Saturation field of competing exchange on a partly diamond-decorated trellis lattice, J = (0.5, 1, −1, 0.6)

Spins 1/2 sit on the infinite trellis lattice with each bond of one kind replaced by a bonded pair of sites, each joined to both its ends. Its 2D cell has four sites (A1, A2, B1, B2), and A1(1,0) is A1 shifted by (1,0) cells. Each cell's nine bonds form four symmetry classes:
class 1, J₁ = 0.5: A1–A1(1,0), A2–A2(1,0) (original bonds, making chains)
class 2, J₂ = 1: A1–A2(0,−1), A1–A2(1,−1) (original bonds, making chains)
class 3, J₃ = −1: A1–B1, A1–B2, A2–B1, A2–B2 (making squares)
class 4, J₄ = 0.6: B1–B2 (making dimers)
H = Σ J Sᵢ·Sⱼ − h Σ Sᶻᵢ counts each bond once, with ħ = 1. Bound h*, the least h at which the fully polarized state is a ground state.

Bounds are rounded outwards (lower ones down, upper ones up), and a tiny safety margin can shift even round values. Gaps come from the printed bounds.

Let p₁, p₂, p₃, p₄ average the singlet projector Π = 1/4 − S·S by class, and n average ν = 1/2 − Sᶻ. A cell's energy exceeds the polarized state's by −p₁ − 2p₂ + 4p₃ − 0.6 p₄ + 4hn. Since 0 ≤ Πᵢⱼ ≤ νᵢ + νⱼ, and the antiferromagnetic couplings sum to 3 at A1 and 0.6 at B1, h* ≤ 3.

Give a magnon, or one flipped spin, the amplitudes u = 5, 5, 2, 2 on A1, A2, B1, B2, changing sign with each step along the second axis. A bond's Π is then (Δu)²/2, and by class Σ(Δu)² is 0, 2 × 10² = 200, 4 × 3² = 36 and 0. So h* ≥ (200 − 36)/(2 × 58) = 41/29 > 1.413.

This optimized state lies below the polarized one for h under its entry, by interval arithmetic.
state | h* ≥
one magnon, with Bloch phases (120°, −120°) per cell | 1.630
A search for compact bound states of two, three or four magnons found none that beats one magnon.

Spread the coefficients of −p₁ − 2p₂ + 4p₃ − 0.6 p₄ + 4hn over a cluster to make an operator W, perhaps with added terms whose weights cancel over equivalent places. If W ≥ 0, then summing its symmetry copies shows that no state lies below the polarized one, so h* ≤ h. Here is one of 11 clusters tried with tuned weights, the best trade-off of bound and simplicity in its size range:
I, A1 with four of its six neighbours: A1, B1, B2, A2(0,−1), A2(1,−1)
The table has the best h at which a search by Newton's method certified each, to 0.001, with the number of free weights in brackets.
cluster | sites | equal weights | tuned weights | added pair terms | added three-site terms | gap relative to 1.630 | seconds
I | 5 | 2.251 | 1.631 (1) | none free | none free | 0.061% | 0.3

At h = 1.64, number the sites of I from 1 to 5 and share out these weights evenly:
Π, class 1, total −1: −1 over 4–5
Π, class 2, total −2: −2 over 1–4, 1–5
Π, class 3, total 4: 4 over 1–2, 1–3
Π, class 4, total −0.6: −0.6 over 2–3
ν, A sites, total 3.28: 0.27 over 1; 3.01 over 4, 5
ν, B sites, total 3.28: 3.28 over 2, 3
With 1 to 5 flipped spins, W's lowest levels are 0.0050, 1.0, 2.3, 3.6, 6.6. Interval Cholesky factorization proves W ≥ 0.0049 outside the polarized state, where it vanishes, so h* ≤ 1.64. The table's 1.631 comes from a separate certificate at that h, with the weights tuned to seven decimals.

The best upper bound is the table's entry for I with tuned weights, whose certificate isn't printed. So 1.630 ≤ h* ≤ 1.631. The two sides are only 0.001 apart.